Bounds on LiHe₂H⁶⁺ (line, R = 1.25 bohr) carried over from other molecules

Two electrons move in the continuum around fixed nuclei: He(1), He(2), Li and H lie on a line in that order, with spacing R, where R = 1.25. In atomic units Ĥ = h₁ + h₂ + 1/r₁₂, with h = −∇²/2 − 2/r_He(1) − 2/r_He(2) − 3/r_Li − 1/r_H. Energies omit the nuclear repulsion, 3/1.25 + 4/1.25 + 6/1.25 + 2/2.5 + 6/2.5 + 2/3.75 ≈ 14.133. The point group is C∞v, of whose rotations about the z axis only multiples of 45° are used to sort the states. How well do certified results for other charges and sizes bound the energy E of its lowest singlet and triplet, with no new integral?

Bounds are rounded outwards (lower ones down, upper ones up), with L/κ and its weighted sum rounded down and the cost of missing charge up. Percentages come from the printed numbers.

Let another molecule have the certified lower bound L, and fit on some of these centres when enlarged κ times. Scaling gives κT − ΣZ/r + 1/r₁₂ ≥ L/κ with its charges Z, where T is the kinetic energy. From a library of solved molecules of comparable charge and size, a linear program picks some, with weights w that use no more repulsion than Ĥ has (Σw ≤ 1), and leave a share t = 1 − Σwκ ≥ 0 of T. If charges totalling z are missing once w is rounded down, they and tT are bounded like a hydrogenic atom, which costs z²/t for singlets and 5z²/(8t) for triplets. Then E is at least Σ wL/κ less that cost. Each row names a molecule, its charges and the centres that it is put on, and κ is the first two centres' distance here over that in the molecule (rounded up if irrational).

singlets of diatomics | L | κ | Z at He(1) | Z at He(2) | Z at Li | Z at H | L/κ | w
Li₂⁴⁺ (3, 3) on He(2), Li | −11.539 | 1.25/2 = 0.625 | 0 | 3 | 3 | 0 | −18.463 | 0.064
Li₂⁴⁺ (3, 3) on He(1), Li | −10.670 | 2.5/3 = 5/6 | 3 | 0 | 3 | 0 | −12.804 | 0.096
Be₂⁶⁺ (4, 4) on He(1), Li | −18.805 | 2.5/2.5 = 1 | 4 | 0 | 4 | 0 | −18.805 | 0.427
Be₂⁶⁺ (4, 4) on He(2), H | −18.805 | 2.5/2.5 = 1 | 0 | 4 | 0 | 4 | −18.805 | 0.25
B₂⁸⁺ (5, 5) on He(2), Li | −34.558 | 1.25/1 = 1.25 | 0 | 5 | 5 | 0 | −27.647 | 0.161
weighted sum |  | 0.99825 | 1.996 | 1.997 | 2.993 | 1 | −19.5930 | 0.998

With z = 0.004 + 0.003 + 0.007 and t = 0.00175, E ≥ −19.5930 − 0.1120 = −19.7050.

singlets of up to three centres | L | κ | Z at He(1) | Z at He(2) | Z at Li | Z at H | L/κ | w
Li₂He⁶⁺ (2, 3, 3) on H, Li, He(1) | −14.513 | 1.25/1 = 1.25 | 3 | 0 | 3 | 2 | −11.611 | 0.067
He₃⁴⁺ (2, 2, 2) on He(2), Li, H | −7.305 | 1.25/2 = 0.625 | 0 | 2 | 2 | 2 | −11.688 | 0.346
Li₂He⁶⁺ (3, 2, 3) on He(1), He(2), Li | −13.467 | 1.25/1.5 = 5/6 | 3 | 2 | 3 | 0 | −16.161 | 0.181
Li₃⁷⁺ (3, 3, 3) on He(2), Li, H | −15.872 | 1.25/1.5 = 5/6 | 0 | 3 | 3 | 3 | −19.047 | 0.057
BeLiH⁶⁺ (4, 1, 3) on Li, He(2), He(1) | −18.763 | 1.25/1 = 1.25 | 3 | 1 | 4 | 0 | −15.011 | 0.134
Be₂Li⁹⁺ (4, 3, 4) on He(1), He(2), Li | −29.642 | 1.25/0.8 = 1.5625 | 4 | 3 | 4 | 0 | −18.971 | 0.212
weighted sum |  | 2393/2400 | 1.994 | 1.995 | 2.991 | 0.997 | −14.8662 | 0.997

With z = 0.006 + 0.005 + 0.009 + 0.003 and t = 7/2400, E ≥ −14.8662 − 0.1814 = −15.0476.

singlets of up to four centres | L | κ | Z at He(1) | Z at He(2) | Z at Li | Z at H | L/κ | w
LiHeH⁴⁺ (3, 2, 1) on Li, He(2), He(1) | −11.672 | 1.25/1.25 = 1 | 1 | 2 | 3 | 0 | −11.672 | 1/6
BeHe₂⁶⁺ (4, 2, 2) on Li, He(2), He(1) | −19.918 | 1.25/1 = 1.25 | 2 | 2 | 4 | 0 | −15.935 | 1/3
He₄⁶⁺ (2, 2, 2, 2) on He(1), He(2), Li, H | −8.660 | 1.25/2 = 0.625 | 2 | 2 | 2 | 2 | −13.856 | 1/3
Li₂He₂⁸⁺ (3, 2, 3, 2) on He(1), He(2), Li, H | −18.963 | 1.25/1 = 1.25 | 3 | 2 | 3 | 2 | −15.171 | 1/6
weighted sum |  | 1 | 2 | 2 | 3 | 1 | −14.4042 | 1

No charge is missing, so E ≥ −14.4042. From above, the library's best singlet trial function for this shape, that of LiHeH₂⁵⁺ (1, 3, 2, 1) on H, Li, He(2), He(1), with κ = 1, has T ≤ 7.023, 1/r₁₂ ≤ 1.438 and Σ1/r ≥ 1.469 at H, 5.046 at Li, 2.023 at He(2) and 0.892 at He(1), so E ≤ 7.023 + (1.438 − 1.469 − 3·5.046 − 2·2.023 − 2·0.892) ≤ −13.976.

triplets of diatomics | L | κ | Z at He(1) | Z at He(2) | Z at Li | Z at H | L/κ | w
Be₂⁶⁺ (4, 4) on He(1), Li | −18.805 | 2.5/2.5 = 1 | 4 | 0 | 4 | 0 | −18.805 | 0.5
Be₂⁶⁺ (4, 4) on He(2), H | −18.805 | 2.5/2.5 = 1 | 0 | 4 | 0 | 4 | −18.805 | 0.25
B₂⁸⁺ (5, 5) on He(2), Li | −34.001 | 1.25/1 = 1.25 | 0 | 5 | 5 | 0 | −27.201 | 0.2
weighted sum |  | 1 | 2 | 2 | 3 | 1 | −19.5440 | 0.95

No charge is missing, so E ≥ −19.5440.

triplets of up to three centres | L | κ | Z at He(1) | Z at He(2) | Z at Li | Z at H | L/κ | w
BeHe₂⁶⁺ (2, 4, 2) on H, Li, He(1) | −16.158 | 1.25/1 = 1.25 | 2 | 0 | 4 | 2 | −12.927 | 0.25
He₃⁴⁺ (2, 2, 2) on He(1), He(2), Li | −7.153 | 1.25/2 = 0.625 | 2 | 2 | 2 | 0 | −11.445 | 0.47
Li₃⁷⁺ (3, 3, 3) on He(1), He(2), Li | −15.531 | 1.25/1.5 = 5/6 | 3 | 3 | 3 | 0 | −18.638 | 0.06
Be₃¹⁰⁺ (4, 4, 4) on He(1), He(2), Li | −32.951 | 1.25/0.8 = 1.5625 | 4 | 4 | 4 | 0 | −21.089 | 0.095
Be₃¹⁰⁺ (4, 4, 4) on He(2), Li, H | −32.951 | 1.25/0.8 = 1.5625 | 0 | 4 | 4 | 4 | −21.089 | 0.125
weighted sum |  | 1 | 2 | 2 | 3 | 1 | −14.3688 | 1

No charge is missing, so E ≥ −14.3688.

triplets of up to four centres | L | κ | Z at He(1) | Z at He(2) | Z at Li | Z at H | L/κ | w
BeHe₂⁶⁺ (4, 2, 2) on Li, He(2), He(1) | −17.584 | 1.25/1 = 1.25 | 2 | 2 | 4 | 0 | −14.068 | 0.44
HeH₃³⁺ (1, 2, 1, 1) on H, Li, He(2), He(1) | −5.637 | 1.25/1.5 = 5/6 | 1 | 1 | 2 | 1 | −6.765 | 0.12
He₄⁶⁺ (2, 2, 2, 2) on He(1), He(2), Li, H | −8.578 | 1.25/2 = 0.625 | 2 | 2 | 2 | 2 | −13.725 | 0.32
Li₃He⁹⁺ (3, 3, 3, 2) on He(1), He(2), Li, H | −21.552 | 1.25/1 = 1.25 | 3 | 3 | 3 | 2 | −17.242 | 0.12
weighted sum |  | 1 | 2 | 2 | 3 | 1 | −13.4628 | 1

No charge is missing, so E ≥ −13.4628. From above, the library's best triplet trial function for this shape, that of LiHeH₂⁵⁺ (1, 3, 2, 1) on H, Li, He(2), He(1), with κ = 1, has T ≤ 7.306, 1/r₁₂ ≤ 0.734 and Σ1/r ≥ 1.236 at H, 3.837 at Li, 2.956 at He(2) and 1.224 at He(1), so E ≤ 7.306 + (0.734 − 1.236 − 3·3.837 − 2·2.956 − 2·1.224) ≤ −13.067.

Solving this system directly shows the losses. In brackets is each bound's distance from the direct upper bound, relative to the ionization energy (the ion's ground energy, from a separate trial function, less this level's upper bound: −7.780 + 14.015 = 6.235 for ¹Σ⁺, −7.780 + 13.190 = 5.410 for ³Σ⁺):

spin | direct enclosure | direct, without electron repulsion | carried lower bounds | carried upper bound
singlet | [−14.015584, −14.015372] | −15.564 (25%) | −19.7050 (91%), −15.0476 (17%), −14.4042 (6.2%) | −13.976 (0.63%)
triplet | [−13.190634, −13.190400] | −13.879 (13%) | −19.5440 (117%), −14.3688 (22%), −13.4628 (5.0%) | −13.067 (2.3%)

The carried bounds alone put the triplet at least 0.5132 above the singlet.